The best order of 5 unequal line charges in a linear harmonic trap

5 classical particles move on the x axis: 3 of kind A (charge q = 1, trap energy x²), 1 of kind B (charge q = 3, trap energy 0.5x²) and 1 of kind C (charge q = 4, trap energy 2x²). A pair at distance r adds −qq′ ln r. Find the order in the ground state, and enclose its energy E₀.

Bounds, including the cost of other orders, are rounded outwards (lower ones down, upper ones up), and the closest rival's energy down and its slack up. Percentages come from the printed bounds.

Clusters first. Write each trap energy as kx²/2. The k total 11, so Lagrange's identity bounds the trap energy below by Σ_pairs kk′r²/22, and each pair can be minimized alone.
pair | number | energy | best r | minimum
AA | 3 | (2/11)r² − ln r | 1.658 | −0.00580
AB | 3 | (1/11)r² − 3 ln r | 4.062 | −2.70504
AC | 3 | (4/11)r² − 4 ln r | 2.345 | −1.40950
BC | 1 | (2/11)r² − 12 ln r | 5.745 | −14.97905
So E₀ ≥ −27.35. The sum of a triple's three such pair energies has the minimum (certified as below) AAA 0.329 (×1), AAB −5.213 (×3), AAC −2.275 (×3), BAC −19.047 (×3). Each pair lies in 3 triples, and dividing the total by 3 gives E₀ ≥ −26.43. The 5 clusters of 4, divided by 3, give −25.83.

In a fixed order each pair energy is convex in x′ − x, so it lies above its tangent at trial positions, a constant force qq′/r. The particles then decouple. With G the net force on one from the others, minimizing kx²/2 − Gx gives E ≥ E_trial − Σ (kx − G)²/(2k) for that whole order. Take BAAAC at −4.3, −1.2, −0.5, 0.2, 1.8. For each later particle, a row gives the distance, the pair energy and the force on that particle.
B₁ | 3.1, −3.3942, 0.968 | 3.8, −4.005, 0.789 | 4.5, −4.5122, 0.667 | 6.1, −21.6995, 1.967
A₂ | 0.7, 0.3567, 1.429 | 1.4, −0.3365, 0.714 | 3, −4.3944, 1.333
A₃ | 0.7, 0.3567, 1.429 | 2.3, −3.3316, 1.739
A₄ | 1.6, −1.88, 2.5
particle | G | kx | slack
B₁ | −4.391 | −4.3 | 0.00414
A₂ | −2.508 | −2.4 | 0.00292
A₃ | −0.95 | −1 | 0.000625
A₄ | 0.31 | 0.4 | 0.00203
C₅ | 7.539 | 7.2 | 0.0144
The rows' pair energies sum to −33.6109 − 4.3742 − 2.9749 − 1.88, and the trap adds 17.4550. The minimum for BAAAC is therefore in [−25.410, −25.385].

trial for BAAAC | lower | upper | gap/(Σ_pairs qq′)
equal spacing 1.5 from −3.8, matched to the equilibrium | −30.8 | −21.1 | 27%
equilibrium rounded to 0.1 | −25.410 | −25.385 | 0.069%
equilibrium rounded to 0.01 | −25.39661 | −25.39564 | 0.0027%
equilibrium rounded to 0.001 | −25.3959146 | −25.3959111 | 9.7×10⁻⁶%
Here Σ_pairs qq′ = 36. Measured from the final upper bound, the cluster bounds leave 5.4%, 2.9% and 1.2%.

The closest rival, ACAAB, taken at −2.2, −0.9, 0.5, 1.3, 4.4, has the unbalanced forces 0.212, −0.263, 0.208, −0.214, 0.056, so it can't go below its energy less its slack, −22.643 − 0.044 = −22.687. Certifying all 10 orders (up to reflection) at their equilibria, in interval arithmetic, took 0.02 s.
rank | order | spacings | E, at least
1 | BAAAC | 3.12, 0.72, 0.69, 1.65 | −25.3959123
2 | ACAAB | 1.25, 1.44, 0.74, 3.16 | −22.66
3 | AAACB | 0.72, 0.67, 1.39, 3.86 | −22.11
4 | AACAB | 0.73, 1.26, 1.39, 3.21 | −21.62
5 | ABAAC | 0.75, 1.64, 0.71, 1.67 | −15.35
6 | ABACA | 0.73, 1.69, 1.49, 1.22 | −12.32
7 | AABAC | 0.65, 0.86, 1.28, 1.69 | −11.39
8 | AACBA | 0.72, 1.23, 2.44, 0.72 | −10.93
9 | AAABC | 0.69, 0.62, 1.05, 2.08 | −10.33
10 | AABCA | 0.64, 0.84, 2.13, 1.19 | −8.10
The first equilibrium's energy is at most −25.3959122. So −25.3959123 ≤ E₀ ≤ −25.3959122, and the ground state is BAAAC. Any inequivalent order costs at least 2.7 more, about 7.5% of Σ_pairs qq′.